Temple's bound by hand for the lowest Pᵉ level of charges −1, −2, +7 with masses 8, 1, ∞

Particles 1, 2 and 3 have charges −1, −2, +7 and masses 8, 1, ∞, and move in continuous space. With ħ = 1,
H = p₁²/16 + p₂²/2 − 7/r₁ − 14/r₂ + 2/r₁₂,
where r₁ and r₂ are measured from particle 3.
The Pᵉ sector has L = 1 and even parity. It has no s orbitals, so its continuum starts at E∞ = −49, the 2p energy of the pair (1, 3). Enclose its lowest level E₁ with a single exponential, relative to the binding energy B = E∞ − E₁.

Bounds are rounded outwards (lower ones down, upper ones up). Gaps and the final percentages come from the printed numbers.

The next level. Removing the positive term 2/r₁₂ lowers the first levels to −73.5 (2p2p), −539/9 (2p3p) and −55.125 (2p4p). On 2p2p and 2p3p, r₁₂ has the matrix D ≈ [0.37006, −0.12334; −0.12334, 0.89867], and by Cauchy–Schwarz 1/r₁₂ is at least the operator that is D⁻¹ on them and 0 elsewhere (Bazley's projection). Adding 2D⁻¹ to their energies gives [−67.8364, 0.7773; 0.7773, −57.5567], with eigenvalues −67.895 and −57.498. 2p4p and the higher states stay put, so, rounding down, E₂ ≥ −57.5. With no level in between, (H − E₁)(H + 57.5) ≥ 0, which is Temple's E₁ ≥ ⟨H⟩ − σ²/(−57.5 − ⟨H⟩) for a state with ⟨H⟩ < −57.5 and variance σ².

An uncorrelated function. Take φ = A exp(−28r₁ − 6r₂), with wⱼ = xⱼ + iyⱼ, A = w₁z₂ − z₁w₂ and θᵢ the angle at particle i:
Hφ/φ = −67 − 2/r₂ + 2/r₁₂.
Here ⟨1/r₂⟩ = 3 and ⟨1/r₁₂⟩ ≈ 2.881816, so ⟨H⟩ ≈ −67.000000 − 6.000000 + 5.763632 = −67.236368, which rounds up to −67.23636. Also ⟨1/r₁₂²⟩ ≈ 10.79823, ⟨1/r₂²⟩ = 12 and ⟨1/(r₂r₁₂)⟩ ≈ 11.05152. The covariances of 1/r₂ and 1/r₁₂ are
[3.0000, 2.4061; 2.4061, 2.4934].
Weighted by the coefficients in Hφ/φ, the diagonal gives 12.000 + 9.974 and the cross terms −19.249, so σ² ≈ 2.725. Subtracting 2.725/9.73636 gives −67.5163 ≤ E₁ ≤ −67.23636.

A correlated function. Take φ = A exp(−28r₁ − 6.5r₂ + 0.4r₁₂):
Hφ/φ = −70.215 − 1/r₂ + 1.1/r₁₂ + 1.4 cos θ₁ + 2.6 cos θ₂.
Here ⟨1/r₂⟩ ≈ 3.058132, ⟨1/r₁₂⟩ ≈ 2.917851, ⟨cos θ₁⟩ ≈ 0.2227036 and ⟨cos θ₂⟩ ≈ 0.9593387, so ⟨H⟩ ≈ −70.215000 − 3.058132 + 3.209636 + 0.311785 + 2.494281 = −67.25743, which rounds up to −67.2574. The covariances of 1/r₂, 1/r₁₂, cos θ₁ and cos θ₂ are
[3.14, 2.47, 0.176, −0.0830; 2.47, 2.53, −0.0164, −0.0706; 0.176, −0.0164, 0.191, −0.00504; −0.0830, −0.0706, −0.00504, 0.00566].
Weighted by the coefficients in Hφ/φ, the diagonal gives 3.1400 + 3.0613 + 0.3744 + 0.0383 and the cross terms −5.9862, so σ² ≈ 0.628. Subtracting 0.628/9.7574 gives −67.3218 ≤ E₁ ≤ −67.2574.

For scale, a separate calculation with 91 Hylleraas terms gives −67.261893 ≤ E₁ ≤ −67.261824, whose upper end gives B ≈ 18.3. These are several choices of exp(−αr₁ − βr₂ + γr₁₂), some tuned on a coarse grid:
choice | α, β, γ | E₁ ≤ | σ² | E₁ ≥ | gap/B
hydrogenic | 28, 7, 0 | −66.8606 | 12.93 | −68.242 | 0.075
tuned for ⟨H⟩ at γ = 0 | 28, 6, 0 | −67.23636 | 2.725 | −67.5163 | 0.015
tuned for Temple at γ = 0 | 28, 6, 0 | −67.23636 | 2.725 | −67.5163 | 0.015
tuned for ⟨H⟩ | 28, 6.5, 0.4 | −67.2574 | 0.628 | −67.3218 | 0.0035
tuned for Temple | 28, 6.5, 0.4 | −67.2574 | 0.628 | −67.3218 | 0.0035
exact cusps | 28, 7, 8/9 | −67.2309 | 1.86 | −67.4221 | 0.010

One more term, ψ = (1 + t f) A exp(−28r₁ − 6.5r₂ + 0.4r₁₂), with t chosen for the lower bound:
f | t | E₁ ≤ | σ² | E₁ ≥ | gap/B
r₁₂² | −0.082 | −67.2547 | 0.6244 | −67.3188 | 0.0035
r₁r₂ cos θ₃ | 0.27 | −67.2585 | 0.567 | −67.3167 | 0.0032
r₂ | −0.086 | −67.2537 | 0.608 | −67.3161 | 0.0034
(r₁₂ − r₂) | 0.1 | −67.2560 | 0.566 | −67.3141 | 0.0032
The table leaves out f = r₁₂, (r₁ − r₂)², r₁r₂, r₁ and r₂², each of which removes under 3% of the lower bound's error. For f = (r₁₂ − r₂), in Lehmann's form, E₁ ≥ −57.5 + ‖(H + 57.5)ψ‖²/⟨ψ|H + 57.5|ψ⟩ ≈ −57.5 − (95.835 + 0.97241t + 6.2826t²)/(9.7574 + 0.24781t − 0.082581t²), which at t = 0.1 is at least −67.3141.

Measured from −67.261824, that function's upper bound is 0.032% of B higher and its lower bound 0.29% lower, against 34% without repulsion. Bazley's small matrix itself gives E₁ ≥ −67.90, which is 3.5% lower.